Is there a gap in a chain of 3 species with biased exchange?

Each site of an infinite chain has the states |0⟩, |1⟩, |2⟩, and H = Σhᵢ, where hᵢ acts on 2 consecutive sites as P₁ + 2P₂ + 3P₃, with orthogonal projectors on
P₁: |01⟩ − 4|10⟩
P₂: |02⟩ − 3|20⟩
P₃: |12⟩ − 3|21⟩
Bound Δ, the infimum of the positive spectrum over all finite defects and domain walls between zero-energy states.

All bounds are rounded outwards (lower ones down, upper ones up). The percentage after “at least” comes from the printed bounds, and is rounded down.

The moves conserve the counts N(1) and N(2). Up to period 3, the repeating patterns on which no term acts are 0, 1 and 2.

Upper bounds. H maps a finite defect in such patterns only to other shapes and positions of it, and any positive level among these is at least Δ (z is the Bloch phase per step, tried at ±1). A search of hundreds of defects for low levels gave these examples:
- …111 2 111… only hops, in steps of 1. On it 10H = 30 − 9z − 9z⁻¹. At z = 1 this is 6/5.
- …000 2 000… only hops, in steps of 1. On it 5H = 10 − 3z − 3z⁻¹. At z = 1 this is 4/5.
- …000 1 000… only hops, in steps of 1. On it 17H = 17 − 4z − 4z⁻¹. At z = 1 this is 9/17.

On 3 sites, h₁+h₂ splits the strings on which it acts into connected classes:
001 010 100 (and 1 more with this spectrum): [[1,−4,0], [−4,17,−4], [0,−4,16]]/17, eigenvalues 0, 13/17, 21/17
002 020 200 (and 1 more with this spectrum): [[1,−3,0], [−3,10,−3], [0,−3,9]]/5, eigenvalues 0, 7/5, 13/5
012 021 102 120 201 210: [[61,−153,−40,0,0,0], [−153,493,0,0,−102,0], [−40,0,194,−102,0,0], [0,0,−102,357,0,−153], [0,−102,0,0,316,−40], [0,0,0,−153,−40,619]]/170, eigenvalues 0, 0.835, 1.62, 2.05, 3.39, …
112 121 211 (and 1 more with this spectrum): [[3,−9,0], [−9,30,−9], [0,−9,27]]/10, eigenvalues 0, 21/10, 39/10

Lower bounds. Let εₘ be the least nonzero level of m consecutive terms with open ends. Terms more than 1 apart commute, so their products are ≥ 0, and ‖h‖ ≤ 3. Squaring the block and adding its translates, as Knabe did, then gives Δ ≥ (mεₘ − 3)/(m − 1). Gosset and Mozgunov's weights j(m + 1 − j) on the terms give (28/27)(ε₆ − 9/28) at m = 6. A semidefinite program also finds a γ for which H² − γH splits into positive m-term pieces and positive distant products, so Δ ≥ γ.
m | largest matrix | εₘ ≥ | in the class of | Knabe | Gosset–Mozgunov | unknowns in the program | γ | seconds
2 | 6 | 13/17 | 001 | none | none | 3 | 0.529411 | 0.04
3 | 12 | 0.6672 | 0001 | none | none | – | not run | 0.01
4 | 30 | 0.6192 | 00001 | none | 4/175 | – | not run | 0.03
5 | 90 | 0.5924 | 000001 | none | 0.179 | – | not run | 0.06
6 | 210 | 0.5760 | 0000001 | 0.0912 | 0.264 | – | not run | 0.3

A short certificate, checked exactly, is M = {h₁,h₂} + ΣᵢΣ_P aᵢ(P) g(P) Pᵢ ≥ 0, where h = Σg(P) P:
projector | g | a₁, a₂ | g − Σa
P₁ | 1 | 4/17, 4/17 | 9/17
P₂ | 2 | 1/2, 33/34 | 9/17
P₃ | 3 | 1, 25/17 | 9/17
The anticommutators have total weight 1 at distance 1, as in H², and farther terms commute and have products ≥ 0. So the translates of M add up to at most H² − (9/17)H, and Δ ≥ 9/17. On each class of connected states on which a term acts, M is
001 010 100 (and 1 more with this spectrum): [[4,−20,16], [−20,100,−80], [16,−80,64]]/289, eigenvalues 0 (×2), 168/289
002 020 200 (and 1 more with this spectrum): [[165,−597,306], [−597,2182,−1173], [306,−1173,765]]/850, eigenvalues 0, 0.129, 3.53
012 021 102 120 201 210: eigenvalues 0, 0.0266, 0.184, 2.12, 6.33, …
112 121 211 (and 1 more with this spectrum): [[750,−2709,1377], [−2709,10014,−5661], [1377,−5661,4590]]/1700, eigenvalues 0, 0.645, 8.39

The certificate meets the last defect's level, so Δ = 9/17 exactly. The level ε₆ exceeds Δ by at least 8.8%.